A moment bootstrap for the ionic t–V model on a two-dimensional net with triangles, 7-rings and three sites per cell at n = 1/2

Spinless fermions move on an infinite two-dimensional lattice with sites A, B and C in each cell. Each cell's bonds, with the far end's cell offset in brackets, are of four types:
  α: A–B, A–B(1,0)
  β: A–C
  γ: A–A(1,0)
  δ: C–B(0,1)
Coordination numbers are 5 for A, 3 for B, and 2 for C.

  H = Σ_bonds [−t T_ij + V q_i q_j] + Σ_sites ε q_i,

with T_ij = c†_i c_j + h.c. and q_i = n_i − ½. Here t = 1 and V = −1; ε = 0.25 on A; ε = −0.25 on B and C. There are n = 1/2 fermions per site, or 3/2 per cell, and e is the ground-state energy per site. Which families of operators raise the lower bound on e most?

Bounds on e are rounded outwards (lower ones down, upper ones up), and a tiny safety margin can shift even round values. Gaps and percentages come from the rounded bounds.

For any operators O_a, the matrix ⟨O_a† O_b⟩ is positive semidefinite. The expectation values (moments) of a ground state averaged over the symmetries of H obey this. So the least energy of all symmetric moments that do, and that have the given density, is a lower bound, which a sum of squares certifies. Sites are named by position, so B10 is site B of cell (1,0). The equations of motion
  [c(A10), H] = −[c(A00) + c(B10) + c(C10) + c(A20) + c(B20)] + 0.25 c(A10) − [q(A00) + q(B10) + q(C10) + q(A20) + q(B20)] c(A10),
  [c(B11), H] = −[c(A01) + c(C10) + c(A11)] − 0.25 c(B11) − [q(A01) + q(C10) + q(A11)] c(B11),
  [c(C00), H] = −[c(A00) + c(B01)] − 0.25 c(C00) − [q(A00) + q(B01)] c(C00)
suggest which O to try.

Positive density matrices on single bonds, kept throughout, give e ≥ −1.2501. At that optimum the amplitudes g = ⟨c†_i c_j⟩ around site A have Σg² = 5 × 0.500² ≈ 1.250, above Pauli's limit ⟨n⟩(1 − ⟨n⟩) = 0.500 × 0.500 ≈ 0.250. Operators are taken from windows: those of radius 0 to 3, counted in bonds, around the site B00 hold 1, 4, 11 and 25 sites. Taking as O every c_i and c†_i in the largest window gives −0.8223. With windows of radius 0, 1, 2 and 3 this bound is −1.2501, −0.9941, −0.8395 and −0.8223.

Upper bounds come from trial states. Uncorrelated sites, filled at random so as to minimize just the on-site terms, have energy −0.0625. A Hartree–Fock state with about equal densities on equivalent sites gives e ≤ −0.6956. Separate strips holding 14/15 of the bonds, in matrix-product states of bond dimension 50, give e ≤ −0.6664. A gap is the distance from a lower bound to −0.6956, relative to the energy −0.0625 + 0.6956 = 0.6331 gained over the uncorrelated sites.

Each round now tries every remaining family and keeps the best. One-site operators fill the window of radius 3, and the others that of radius 2, which has 13 bonds. Here a pair i, j is a bond; a triple i, j, k is any three connected sites; l is two bonds from i. Adjoints are included. The 6-site ρ is the density matrix of the sites A01 B01 C01 C10 A11 B11. A ground state also has ⟨[H, O]⟩ = 0, which is tried for number-conserving O of low degree whose equation needs no new moments. Trials above a size limit were skipped. Each entry is the rise of the rounded lower bound, in percent of the distance 0.1267 from −0.8223 to the upper bound, and 0 stands for anything under 0.05.
family | new moments at first | round 1 | round 2 | round 3
{n_i, c†_i c_j} | 207 | 33.9 | 1.0 | not tried
c_i c_j | 32 | 0 | 0 | 0
q_i c_j | 281 | 57.9 | kept | kept
q_i q_j | 32 | 0 | 0 | 0
c†_i c_j c_k | 925 | 36.6 | 7.6 | kept
q_i q_j c_k | 1141 | 2.9 | 6.3 | not tried
c_i c_j c_k | 206 | 0 | 0 | 0
c†_i c_l | 137 | 0 | 0 | 0
c_i c_l | 85 | 0 | 0 | 0
6-site ρ | 444 | 44.4 | 2.7 | not tried
⟨[H, O]⟩ = 0 | 0 | no equations | 1.3 | 0.4
Once q_i c_j is in, the gain from q_i q_j c_k grows from 2.9% to 6.3%. Once q_i c_j is in, the gain from ⟨[H, O]⟩ = 0 grows from 0% to 1.3%. Most of what 6-site ρ offered in round 1 is also supplied by q_i c_j. Most of what {n_i, c†_i c_j} offered in round 1 is also supplied by q_i c_j.

In the ladder each row adds to those above it. The last columns are some uncertified means at one optimum. Sums and limits use their unrounded values.
added | moments | largest matrix | seconds for this solve alone | lower bound | gap | T_ij on α | q_i q_j on α | T_ij on β | T_ij on γ | T_ij on δ | Σg² | Pauli's limit
bonds only | 11 | 2 | <0.1 | −1.2501 | 88% | 1.000 | −0.250 | 1.000 | 1.000 | 1.000 | 1.250 | 0.250
c_i | 71 | 25 | <0.1 | −0.8223 | 20% | 0.423 | 0.036 | 0.501 | 0.350 | 0.702 | 0.214 | 0.246
q_i c_j | 352 | 51 | 0.1 | −0.7490 | 8.4% | 0.414 | −0.005 | 0.496 | 0.322 | 0.662 | 0.199 | 0.243
c†_i c_j c_k | 1522 | 117 | 3 | −0.7394 | 6.9% | 0.416 | −0.016 | 0.495 | 0.328 | 0.669 | 0.202 | 0.242
⟨[H, O]⟩ = 0 | 1522 | 117 | 3 | −0.7389 | 6.8% | 0.416 | −0.015 | 0.499 | 0.321 | 0.675 | 0.200 | 0.243

From the bound −0.7389 after round 3, leaving out q_i c_j costs 0.0368; c_i costs 0.0264; c†_i c_j c_k costs 0.0085; ⟨[H, O]⟩ = 0 costs 0.0005.

The gap 0.0433 of the best bound splits among the terms of H by the difference of their uncertified means:
term | coefficient per site | mean in the bound | in the best trial state | part of the gap
q_i on A | 1/12 | −0.0844 | −0.1023 | −0.0015
q_i on B | −1/12 | 0.0023 | 0.0054 | −0.0003
q_i on C | −1/12 | 0.0821 | 0.0969 | −0.0012
T_ij on α bonds | −2/3 | 0.4160 | 0.4355 | −0.0130
q_i q_j on α bonds | −2/3 | −0.0155 | −0.0480 | 0.0217
T_ij on β bonds | −1/3 | 0.4990 | 0.4641 | 0.0116
q_i q_j on β bonds | −1/3 | −0.0375 | −0.0638 | 0.0088
T_ij on γ bonds | −1/3 | 0.3211 | 0.3435 | −0.0075
q_i q_j on γ bonds | −1/3 | 0.0104 | −0.0190 | 0.0098
T_ij on δ bonds | −1/3 | 0.6751 | 0.6370 | 0.0127
q_i q_j on δ bonds | −1/3 | −0.0949 | −0.1009 | 0.0020
These approximate parts add up to 0.0431.

Result: −0.7389 ≤ e ≤ −0.6956, a gap of 6.8%.